H₅⁴⁺ as an irregular planar cluster, lowest π state: a lower bound from the local energy of a combination of Slater functions

An electron moves around these fixed nuclei, with positions (x, y, z) in bohr:
  1: charge 1 at (−0.4, −0.2, 0)
  2: charge 1 at (−2.9, −2.5, 0)
  3: charge 1 at (2.9, −2.5, 0)
  4: charge 1 at (−3.1, 2.8, 0)
  5: charge 1 at (3.5, 2.5, 0)
E is the lowest level that is odd in z. In atomic units, without the constant repulsion between the nuclei, H = −∇²/2 + V, where V is the sum over the nuclei of −(charge)/(distance from the nucleus). The lowest such state is χ = z times a positive function, as it has no nodes beyond those that its symmetry forces. Since ∇²χ = 0, ∇²(χf) = χΔf, where Δf = ∇²f + 2∇χ·∇f/χ.
A variational calculation with many Gaussians gives E ≈ −0.9599 (computed). The task is to prove a lower bound without a basis set.

Terms that are alike share a coefficient, and are written as sums:
  Σ is over all the nuclei
  Σ_D is over nucleus 4
  Σ_F is over nucleus 5
  Σ_K is over the pair (1, 2), 3.4 apart
  Σ_L is over the pair (1, 3), 4.0 apart
  Σ_M is over the pair (1, 4), 4.0 apart
  Σ_N is over the pair (1, 5), 4.7 apart
  Σ_O is over the pair (3, 5), 5.0 apart
  Σ_P is over the pair (2, 4), 5.3 apart
Inside a sum, a is the electron's distance from the first nucleus and b from the second. So |∇a| = 1 and Δa = 4/a, and c = ∇a·∇b is the cosine of the angle between the directions to the two nuclei. Also r² = x² + y² + z².

For a positive function P, which may have cusps but no kink across a surface, the local energy of φ = χP is
  W = Hφ/φ = V − ΔP/(2P).
For any state ψ of this symmetry, integration by parts gives ⟨ψ|H − W|ψ⟩ = ∫|∇ψ − ψ∇φ/φ|²/2 ≥ 0, so E ≥ inf W (Barta's inequality). If P is a linear combination of fixed functions, W ≥ a given bound is one linear constraint on the coefficients for each point, so the best bound comes from linear programs, and needs no integrals. Only a few constraints are active. Adding a multiple of f to P changes W at the rate ((V − W)f − Δf/2)/P. The sum of these rates, weighted by the active constraints' Lagrange multipliers, is the rate at which the best bound starts to change, so it gives the coefficient's sign. The exception is an f that outgrows P far away, as a negative coefficient would then make P negative. Limits are for ε → 0⁺. Where W diverges, the constraint is that its leading coefficient is not negative, and the rates are those of that coefficient. The rates use the printed coefficients. Multipliers and optimized values are only computed. The multipliers add up to 1, apart from those where W diverges, and negligible ones are left out. “Proved” means that P > 0 and W ≥ the bound were verified for all configurations by interval arithmetic on boxes, with 1/r as a coordinate far away, and with each pole bounded through its coefficient. Proved bounds are rounded down, and the gaps and their percentages come from the bounds and E as printed.

Far away, W tends to −k²/2 if P falls off as exp(−kr), so the bound can only approach E if k ≤ √(−2E) ≈ 1.39. Start with equal orbitals on all the nuclei, P = Σ(exp(−1.3a)). At a nucleus, W has a pole with coefficient 2.6/P minus the charge. For one nucleus of each kind:
  nucleus 1: P ≈ 1.025, coefficient 1.537
  nucleus 2: P ≈ 1.014, coefficient 1.564
  nucleus 3: P ≈ 1.007, coefficient 1.582
  nucleus 4: P ≈ 1.006, coefficient 1.584
  nucleus 5: P ≈ 1.004, coefficient 1.590
No pole is negative, and E ≥ −1.35 is proved, which leaves a gap of 0.39 to the computed E. W is lowest at (2.1, 0.1, 0), 2.5 from nucleus 1, which is constraint (1).

Each new term comes from a scan of simple ones, with exponents and constants sized from the variational calculation. Every candidate in turn is added, with all the coefficients roughly optimized, and is set aside if that fails or makes them very large. One of the rest is picked by how close its bound comes to the computed E, with a penalty for a long formula. The other candidates shown are sampled afterwards, favouring those that gain, but leaving out any that beat it or nearly tie. Pairs of the candidates shown are tried too, though some may be skipped. A pair is kept only if it looks clearly better than those tried that include the term picked and have no tiny coefficient. The search also tries dropping a term that it added earlier. These tries are reported only when they are adopted.

Round 1. About 200 candidates are tried for a term βf, including these:
  f = Σ_L(exp(−1.3b)/(3 + a)), Δf = Σ_L((−5.2/(b(3 + a)) + 1.69/(3 + a) − 4/(a(3 + a)²) + 2.6c/(3 + a)² + 2/(3 + a)³) exp(−1.3b)).
  f = Σ_N(exp(−1.3a)/(3 + b)), Δf = Σ_N((−5.2/(a(3 + b)) + 1.69/(3 + b) − 4/(b(3 + b)²) + 2.6c/(3 + b)² + 2/(3 + b)³) exp(−1.3a)).
  f = exp(−1.3√(20 + r²)), Δf = (1.69r²/(20 + r²) + 1.3r²/((20 + r²)√(20 + r²)) − 6.5/√(20 + r²)) exp(−1.3√(20 + r²)).
  f = Σ_K((b² − a²) exp(−2b)), Δf = Σ_K((8a²/b − 16b − 4a² + 8ac + 4b²) exp(−2b)).
With all the coefficients optimized again:
  f | rate at (1) | best β | bound
  Σ_L(exp(−1.3b)/(3 + a)) | 0.0074 | 4.5 | −1.33
  Σ_N(exp(−1.3a)/(3 + b)) | 0.020 | 2.7 | −1.31
  exp(−1.3√(20 + r²)) | 0.0060 | 130 | −1.21
  Σ_K((b² − a²) exp(−2b)) | −0.0031 | no gain (meaning under about 1% of what is left to gain)
Keep exp(−1.3√(20 + r²)), so that P = Σ(exp(−1.3a)) + β exp(−1.3√(20 + r²)).
With β = 130, E ≥ −1.21 is proved, which leaves a gap of 0.25.
At the optimum, the active constraints are:
  (1) (−2, −1, 0), 1.7 from nucleus 2: multiplier 0.53
  (2) (−2.9, 0, 0), 2.5 from nuclei 1 and 2: multiplier 0.47

Round 2. About 200 candidates are tried for a term γf, including these:
  f = r² exp(−1.3√(20 + r²)), Δf = (10 + 1.69r⁴/(20 + r²) + 1.3r⁴/((20 + r²)√(20 + r²)) − 11.7r²/√(20 + r²)) exp(−1.3√(20 + r²)). It outgrows P far away, so γ ≥ 0.
  f = Σ_M(exp(−1.04a − 0.26b)), Δf = Σ_M((−4.16/a − 1.04/b + 0.0676(17 + 8c)) exp(−1.04a − 0.26b)).
  f = Σ_K((a − b)² exp(−0.65a − 0.65b)), Δf = Σ_K((8(a − b)/a − 2.6(a − b)²/a − 8(a − b)/b − 2.6(a − b)²/b + 4(1 − c) + 0.845(1 + c)(a − b)²) exp(−0.65a − 0.65b)).
  f = Σ_K(exp(−1.3b)/(3 + a)), Δf = Σ_K((−5.2/(b(3 + a)) + 1.69/(3 + a) − 4/(a(3 + a)²) + 2.6c/(3 + a)² + 2/(3 + a)³) exp(−1.3b)).
  f = Σ_N(b exp(−1.3a)), Δf = Σ_N((4/b − 5.2b/a + 1.69b − 2.6c) exp(−1.3a)). It outgrows P far away, so γ ≥ 0.
  f = z² exp(−2√(20 + r²)), Δf = (6 + 4r²z²/(20 + r²) + 2r²z²/((20 + r²)√(20 + r²)) − 18z²/√(20 + r²)) exp(−2√(20 + r²)).
With all the coefficients optimized again:
  f | rates at (1), (2) | weighted sum | best γ | bound
  r² exp(−1.3√(20 + r²)) | −0.010, −0.0012 | −0.0059 | no gain
  Σ_M(exp(−1.04a − 0.26b)) | 0.020, 0.035 | 0.027 | 1.5 | −1.184
  Σ_K((a − b)² exp(−0.65a − 0.65b)) | −0.92, −0.31 | −0.63 | −0.24 | −1.165
  Σ_K(exp(−1.3b)/(3 + a)) | 0.028, 0.0011 | 0.015 | 4.6 | −1.183
  Σ_N(b exp(−1.3a)) | 0.37, 0.078 | 0.23 | 0.26 | −1.189
  z² exp(−2√(20 + r²)) | −0.00034, −0.00030 | −0.00032 | −390 | −1.116
Keep z² exp(−2√(20 + r²)), so that P = Σ(exp(−1.3a)) + β exp(−1.3√(20 + r²)) + γz² exp(−2√(20 + r²)).
With γ = −400 and β = 200, E ≥ −1.118 is proved, which leaves a gap of 0.16.

Round 3. So far k = 1.3. Try other values in P = Σ(exp(−ka)) + β exp(−k√(20 + r²)) + γz² exp(−2√(20 + r²)), optimizing the coefficients for each:
  k = 0.99: −1.138
  k = 1.1: −1.125
  k = 1.2: −1.118
  k = 1.3: −1.116
So k stays at 1.3.

Round 4. About 200 candidates are tried for a term δf, including these:
  f = Σ_F(a² exp(−1.3a)), Δf = Σ_F((10 − 10.4a + 1.69a²) exp(−1.3a)). It outgrows P far away, so δ ≥ 0.
  f = Σ_K((b − a) exp(−1.3b)), Δf = Σ_K((−4/a + 4/b − 5.2(b − a)/b + 2.6(c − 1) + 1.69(b − a)) exp(−1.3b)).
  f = r² exp(−1.3√(5 + r²)), Δf = (10 + 1.69r⁴/(5 + r²) + 1.3r⁴/((5 + r²)√(5 + r²)) − 11.7r²/√(5 + r²)) exp(−1.3√(5 + r²)). It outgrows P far away, so δ ≥ 0.
  f = Σ_M((a + b) exp(−0.65a − 0.65b)), Δf = Σ_M((4/a − 2.6(a + b)/a + 4/b − 2.6(a + b)/b − 2.6(1 + c) + 0.845(1 + c)(a + b)) exp(−0.65a − 0.65b)). It outgrows P far away, so δ ≥ 0.
  f = x² exp(−1.3√(5 + r²))/(5 + r²), Δf = (2/(5 + r²) − 11.7x²/((5 + r²)√(5 + r²)) − 18x²/(5 + r²)² + 1.69r²x²/(5 + r²)² + 6.5r²x²/((5 + r²)²√(5 + r²)) + 8r²x²/(5 + r²)³) exp(−1.3√(5 + r²)).
  f = Σ_D(exp(−1.3a)), Δf = Σ_D((1.69 − 5.2/a) exp(−1.3a)).
  f = Σ_L(a exp(−1.3b)), Δf = Σ_L((4/a − 5.2a/b + 1.69a − 2.6c) exp(−1.3b)). It outgrows P far away, so δ ≥ 0.
With all the coefficients optimized again:
  f | best δ | bound
  Σ_F(a² exp(−1.3a)) | no gain
  Σ_K((b − a) exp(−1.3b)) | 0.18 | −1.076
  r² exp(−1.3√(5 + r²)) | 0.57 | −1.113
  Σ_M((a + b) exp(−0.65a − 0.65b)) | no gain
  x² exp(−1.3√(5 + r²))/(5 + r²) | 17 | −1.087
  Σ_D(exp(−1.3a)) | −0.58 | −1.112
  Σ_L(a exp(−1.3b)) | no gain
Keep Σ_K((b − a) exp(−1.3b)), so that P = Σ(exp(−1.3a)) + β exp(−1.3√(20 + r²)) + γz² exp(−2√(20 + r²)) + δ Σ_K((b − a) exp(−1.3b)).
With δ = 0.18, γ = −800 and β = 420, E ≥ −1.08 is proved, which leaves a gap of 0.12.

Round 5. About 200 candidates are tried for a term ηf, including these:
  f = y² exp(−1.3√(20 + r²))/(20 + r²), Δf = (2/(20 + r²) − 11.7y²/((20 + r²)√(20 + r²)) − 18y²/(20 + r²)² + 1.69r²y²/(20 + r²)² + 6.5r²y²/((20 + r²)²√(20 + r²)) + 8r²y²/(20 + r²)³) exp(−1.3√(20 + r²)).
  f = Σ_O(exp(−0.65a − 0.65b)/(a + b)), Δf = Σ_O((−2.6/(a(a + b)) − 2.6/(b(a + b)) + 0.845(1 + c)/(a + b) − 4/(a(a + b)²) − 4/(b(a + b)²) + 2.6(1 + c)/(a + b)² + 4(1 + c)/(a + b)³) exp(−0.65a − 0.65b)).
  f = y² exp(−2√(20 + r²)), Δf = (2 + 4r²y²/(20 + r²) + 2r²y²/((20 + r²)√(20 + r²)) − 18y²/√(20 + r²)) exp(−2√(20 + r²)).
  f = Σ_P(exp(−0.26a − 1.04b)), Δf = Σ_P((−1.04/a − 4.16/b + 0.0676(17 + 8c)) exp(−0.26a − 1.04b)).
  f = x² exp(−1.3√(20 + r²))/(20 + r²), Δf = (2/(20 + r²) − 11.7x²/((20 + r²)√(20 + r²)) − 18x²/(20 + r²)² + 1.69r²x²/(20 + r²)² + 6.5r²x²/((20 + r²)²√(20 + r²)) + 8r²x²/(20 + r²)³) exp(−1.3√(20 + r²)).
  f = Σ_O(exp(−1.3b)/(3 + a)), Δf = Σ_O((−5.2/(b(3 + a)) + 1.69/(3 + a) − 4/(a(3 + a)²) + 2.6c/(3 + a)² + 2/(3 + a)³) exp(−1.3b)).
  f = Σ_O(exp(−1.3b)/(10 + a)), Δf = Σ_O((−5.2/(b(10 + a)) + 1.69/(10 + a) − 4/(a(10 + a)²) + 2.6c/(10 + a)² + 2/(10 + a)³) exp(−1.3b)).
With all the coefficients optimized again:
  f | best η | bound
  y² exp(−1.3√(20 + r²))/(20 + r²) | −200 | −1.065
  Σ_O(exp(−0.65a − 0.65b)/(a + b)) | no gain
  y² exp(−2√(20 + r²)) | −350 | −1.065
  Σ_P(exp(−0.26a − 1.04b)) | 0.033 | −1.074
  x² exp(−1.3√(20 + r²))/(20 + r²) | 220 | −1.048
  Σ_O(exp(−1.3b)/(3 + a)) | no gain
  Σ_O(exp(−1.3b)/(10 + a)) | no gain
Keep x² exp(−1.3√(20 + r²))/(20 + r²), so that P = Σ(exp(−1.3a)) + β exp(−1.3√(20 + r²)) + γz² exp(−2√(20 + r²)) + δ Σ_K((b − a) exp(−1.3b)) + ηx² exp(−1.3√(20 + r²))/(20 + r²).
With η = 220, δ = 0.188, γ = −300 and β = 213, E ≥ −1.051 is proved, which leaves a gap of 0.091.

So far, P = Σ(exp(−1.3a)) + 213 exp(−1.3√(20 + r²)) − 300z² exp(−2√(20 + r²)) + 0.188 Σ_K((b − a) exp(−1.3b)) + 220x² exp(−1.3√(20 + r²))/(20 + r²)
gives E ≥ −1.051. The gap is 9.5% of the binding energy, −E.

The search went further. Those steps are left out, as each gained little or was not proved, but they did lead to a better bound. The best one proved is E ≥ −1.043, which leaves a gap of 0.083, and comes from
  P = Σ(exp(−1.3a)) + 210 exp(−1.3√(20 + r²)) − 290z² exp(−2√(20 + r²)) + 0.18 Σ_K((b − a) exp(−1.3b)) + 200x² exp(−1.3√(20 + r²))/(20 + r²) − 0.9 Σ_N(exp(−1.04a − 0.26b)).